Lower bounds from spin-reflection positivity for a C₁₀H₁₀ non-Kekulé diradical with one square in the extended Hubbard model

The molecule is C₁₀H₁₀, with the SMILES [CH2]C=C1C(=C)C(C=C)=C1[CH2]. Its 10 carbons, numbered in that order, have one π orbital each, and the 10 bonds are 1–2–3–4–5, 6–7–8, 9–10, 3–9, 4–6 and 6–9. The Hamiltonian is H = −t Σ hᵢⱼ + U Σ nᵢ↑nᵢ↓ + V Σ (nᵢ − 1)(nⱼ − 1), where hᵢⱼ = Σσ (c†ᵢσ cⱼσ + h.c.) hops along a bond. Here t = 1, U = 4 and V = 1.5 on the bonds, so energies are in units of t.

E(M) is the lowest energy of this finite lattice model with 10 π electrons and Sᶻ = M, that is, with total spin at least M. We certify these energies and the spin gap.

Bounds are rounded outwards (lower ones down, upper ones up), unless marked ≈. Differences and percentages come from the printed numbers, and errors marked < are rounded up.

Atoms 1, 3, 5, 6, 8 and 10 form one sublattice, against four in the other, and we start from half the difference, M = 1. Exchange particles and holes for the down spins, with a sign on one sublattice. A state becomes a 210×210 matrix W, indexed by the occupations a of six up electrons and b of six down holes. H acts as L(W) = TW + WT + D∘W, where T is the spinless hopping, ∘ multiplies entries, and D(a, b) = ½Σᵢⱼ Vᵢⱼ(aᵢ − bᵢ)(aⱼ − bⱼ) with Vᵢᵢ = 4. Moving one electron from atom 1 to 2 costs D = 4 − 1.5 = 2.5. The matrix V has no eigenvalue below 0.32, so the cross term −a·Vb is minus a Gram matrix.

Replacing a Hermitian W by |W| can't raise that term and changes no other, so some lowest state has W₀ ⪰ 0 (Lieb). If W ≻ 0 and L(W) ⪰ eW, then E(1) tr(W₀W) = tr(W₀L(W)) ≥ e tr(W₀W). This matrix form of Barta's bound needs only 210×210 factorizations for 44,100 amplitudes. The Hückel levels are ±2.449, ±1.414, ±1 (twice) and 0 (twice). W = 1 has L(W) = 2T, so the lowest six give e ≈ 2×(−5.863) = −11.726. The best determinant found gives −6.12937 and a converged Lanczos vector −6.94448. Errors below are measured from the latter, as shares of the correlation energy between the two, 0.81511.

The matrix exp(−βT) is a projected spin-density-wave state, and multiplying its entries by exp(−gD), a Jastrow factor, keeps it positive. With tr W² = 1 and δ = 10⁻⁷ added to the diagonal, the largest e and the Rayleigh quotient bracket E(1) (a dash is below −100):

β | g = 0 | g = 0.05 | g = 0.1 | g = 0.2 | g = 0.3
0.3 | [−8.8, −4.6] | [−9.0, −4.2] | [−9.2, −3.9] | [−9.7, −3.2] | [−10.1, −2.6]
0.5 | [−9.2, −5.7] | [−8.2, −5.5] | [−8.3, −5.3] | [−8.9, −4.6] | [−9.4, −3.9]
0.7 | [−24, −6.11] | [−10.2, −6.15] | [−7.72, −6.04] | [−8.4, −5.5] | [−9.0, −4.8]
1.5 | [–, −5.8] | [−45, −6.32] | [−19, −6.61] | [−8.5, −6.69] | [−8.9, −6.29]
3 | [–, −5.3] | [−63, −6.00] | [−26, −6.44] | [−12.6, −6.79] | [−12.4, −6.61]
10 | [–, −5.1] | [–, −5.8] | [–, −6.34] | [–, −6.74] | [–, −6.61]

The best lower bound here, at β = 0.7 and g = 0.1, errs by 95%, and the best upper bound, at β = 3 and g = 0.2, by 19%. The latter state's own lower bound is worse than that of W = 1. Lanczos vectors grown from W = 1 needn't be positive, so δ is tuned for their lower bounds.

steps | least eigenvalue of W | δ | E(1) ≥ | error | E(1) ≤ | error
4 | −0.03 | 0.1 | −8.58 | 201% | −5.809 | 139%
8 | −0.01 | 0.1 | −8.16 | 149% | −6.785 | 20%
12 | −0.002 | 0.03 | −9.01 | 253% | −6.9381 | 0.78%
16 | −9×10⁻⁵ | 0.003 | −7.82 | 107% | −6.94427 | 0.026%
24 | 10⁻⁵ | 10⁻⁴ | −6.969 | 3.0% | −6.94448 | <0.002%

After 76 Lanczos steps, W's eigenvalues begin 0.870, 0.214, 0.209, 0.209 and 0.180. With δ = 10⁻⁷ it proves −6.94450 ≤ E(1) ≤ −6.94448, in 0.3 s. Other sectors go the same way.

M | size of W | free electrons | E(M) ≥ | E(M) ≤ | E(M) − E(M − 1)
0 | 252 | −11.726 | −6.9445 | −6.9444 | –
1 | 210 | −11.726 | −6.9445 | −6.9444 | [−0.0001, 0.0001]
2 | 120 | −9.726 | −5.7379 | −5.7378 | [1.2065, 1.2067]
3 | 45 | −7.726 | −4.4708 | −4.4707 | [1.2670, 1.2672]
4 | 10 | −4.898 | −2.8454 | −2.8453 | [1.6253, 1.6255]
5 | 1 | 0.000 | 0.0000 | 0.0000 | [2.8453, 2.8454]

So E(1) belongs to a triplet, no state lies more than 0.0001 below it, and the lowest state of higher spin is 1.2065 to 1.2067 above it, against 2.000 for free electrons.